The curvature of the energy in N for hard-core bosons on a graph of five sites and seven bonds

The bonds ⟨ij⟩ are 1–2, 1–3, 2–3, 2–4, 2–5, 3–4, 3–5. N bosons, at most one to a site, have H = Σ [V nᵢnⱼ − t(bᵢ†bⱼ + bⱼ†bᵢ)]. With E(N) the lowest eigenvalue, is G = E(N + 1) + E(N − 1) − 2E(N) positive?
  (a) N = 2; t = 1; V = −1
  (b) N = 2; t = 1; V = 1 on 2–3 and −4 elsewhere
  (c) N = 2; t = 2; V = 1

Bounds are rounded outwards (lower ones down, upper ones up). Percentages come from the rounded numbers as printed.

(a) Take N = 1. No off-diagonal element is positive, so by Perron–Frobenius some ground state is nonnegative and has every symmetry. Up to the site permutations (1 4 5), (1 4) and (2 3), the amplitudes (with their weights) are ψ₁ on 10000 (3), ψ₂ on 01000 (2). The weight w counts the configurations that share an amplitude. H is symmetric for the squared norm Σ wψ², and ⟨H⟩ = Σ wψ(Hψ)/Σ wψ². On the amplitudes, H acts as
  (Hψ)₁ = −2ψ₂
  (Hψ)₂ = −3ψ₁ − ψ₂
For any positive ψ, the lowest level is a weighted average of the entry-by-entry ratios Hψ/ψ, as the overlap of ψ with that nonnegative ground state shows. So the least ratio is a lower bound (Barta), while ⟨H⟩ is an upper bound. ψ = (2, 3) gives Hψ = (−6, −9), and the ratios are all equal, so E(1) = −3.

Take N = 2. The amplitudes (with their weights) are ψ₁ on 11000 (6), ψ₂ on 10010 (3), ψ₃ on 01100 (1). Now
  (Hψ)₁ = −2ψ₁ − 2ψ₂ − ψ₃
  (Hψ)₂ = −4ψ₁
  (Hψ)₃ = −6ψ₁ − ψ₃
ψ = (19, 15, 28) gives Hψ = (−96, −76, −142), with ratios of about −5.05, −5.07, −5.07. The least gives E(2) ≥ −71/14 ≥ −5.0715, and ⟨H⟩ = (−10944 − 3420 − 3976)/(2166 + 675 + 784) = −3668/725 ≤ −5.0593.

Take N = 3. The amplitudes (with their weights) are ψ₁ on 11100 (3), ψ₂ on 11010 (6), ψ₃ on 10011 (1). Now
  (Hψ)₁ = −3ψ₁ − 4ψ₂
  (Hψ)₂ = −2ψ₁ − 3ψ₂ − ψ₃
  (Hψ)₃ = −6ψ₂
ψ = (24, 20, 19) gives Hψ = (−152, −127, −120), with ratios of about −6.33, −6.35, −6.32. The least gives E(3) ≥ −6.35, and ⟨H⟩ = (−10944 − 15240 − 2280)/(1728 + 2400 + 361) ≤ −6.3408.

Hence G ≥ −6.35 − 3 − 2·(−5.0593) = 0.7686 and G ≤ −6.3408 − 3 − 2·(−5.0715) = 0.8022, a range of 4.3% of the uncertified numerical value 0.778. So G > 0, and at any chemical potential μ strictly between −2.0593 and −1.2907, E − μN is lower at N = 2 than at 1 or 3.

(b) Take N = 1. Up to the site permutations (1 4 5), (1 4) and (2 3), the amplitudes (with their weights) are ψ₁ on 10000 (3), ψ₂ on 01000 (2). Now
  (Hψ)₁ = −2ψ₂
  (Hψ)₂ = −3ψ₁ − ψ₂
ψ = (2, 3) gives Hψ = (−6, −9), and the ratios are all equal, so E(1) = −3.

Take N = 2. The amplitudes (with their weights) are ψ₁ on 11000 (6), ψ₂ on 10010 (3), ψ₃ on 01100 (1). Now
  (Hψ)₁ = −5ψ₁ − 2ψ₂ − ψ₃
  (Hψ)₂ = −4ψ₁
  (Hψ)₃ = −6ψ₁ + ψ₃
ψ = (38, 22, 29) gives Hψ = (−263, −152, −199), with ratios of about −6.92, −6.91, −6.86. The least gives E(2) ≥ −263/38 ≥ −6.9211, and ⟨H⟩ = (−59964 − 10032 − 5771)/(8664 + 1452 + 841) ≤ −6.9149.

Take N = 3. The amplitudes (with their weights) are ψ₁ on 11100 (3), ψ₂ on 11010 (6), ψ₃ on 10011 (1). Now
  (Hψ)₁ = −7ψ₁ − 4ψ₂
  (Hψ)₂ = −2ψ₁ − 9ψ₂ − ψ₃
  (Hψ)₃ = −6ψ₂
ψ = (33, 36, 19) gives Hψ = (−375, −409, −216), with ratios of about −11.36, −11.36, −11.37. The least gives E(3) ≥ −216/19 ≥ −11.3685, and ⟨H⟩ = (−37125 − 88344 − 4104)/(3267 + 7776 + 361) ≤ −11.3620.

Hence G ≥ −11.3685 − 3 − 2·(−6.9149) = −0.5387 and G ≤ −11.362 − 3 − 2·(−6.9211) = −0.5198, a range of 3.6% of the numerical value −0.532. So G < 0, and N = 2 minimizes E − μN at no chemical potential μ.

(c) Take N = 1. Up to the site permutations (1 4 5), (1 4) and (2 3), the amplitudes (with their weights) are ψ₁ on 10000 (3), ψ₂ on 01000 (2). Now
  (Hψ)₁ = −4ψ₂
  (Hψ)₂ = −6ψ₁ − 2ψ₂
ψ = (2, 3) gives Hψ = (−12, −18), and the ratios are all equal, so E(1) = −6.

Take N = 2. The amplitudes (with their weights) are ψ₁ on 11000 (6), ψ₂ on 10010 (3), ψ₃ on 01100 (1). Now
  (Hψ)₁ = −ψ₁ − 4ψ₂ − 2ψ₃
  (Hψ)₂ = −8ψ₁
  (Hψ)₃ = −12ψ₁ + ψ₃
ψ = (28, 29, 38) gives Hψ = (−220, −224, −298), with ratios of about −7.86, −7.72, −7.84. The least gives E(2) ≥ −55/7 ≥ −7.8572, and ⟨H⟩ = (−36960 − 19488 − 11324)/(4704 + 2523 + 1444) ≤ −7.8159.

Take N = 3. The amplitudes (with their weights) are ψ₁ on 11100 (3), ψ₂ on 11010 (6), ψ₃ on 10011 (1). Now
  (Hψ)₁ = 3ψ₁ − 8ψ₂
  (Hψ)₂ = −4ψ₁ − 2ψ₃
  (Hψ)₃ = −12ψ₂
ψ = (18, 22, 39) gives Hψ = (−122, −150, −264), with ratios of about −6.78, −6.82, −6.77. The least gives E(3) ≥ −75/11 ≥ −6.8182, and ⟨H⟩ = (−6588 − 19800 − 10296)/(972 + 2904 + 1521) ≤ −6.7971.

Hence G ≥ −6.8182 − 6 − 2·(−7.8159) = 2.8136 and G ≤ −6.7971 − 6 − 2·(−7.8572) = 2.9173, a range of 3.7% of the numerical value 2.835. So G > 0, and at any chemical potential μ strictly between −1.8159 and 0.9977, E − μN is lower at N = 2 than at 1 or 3.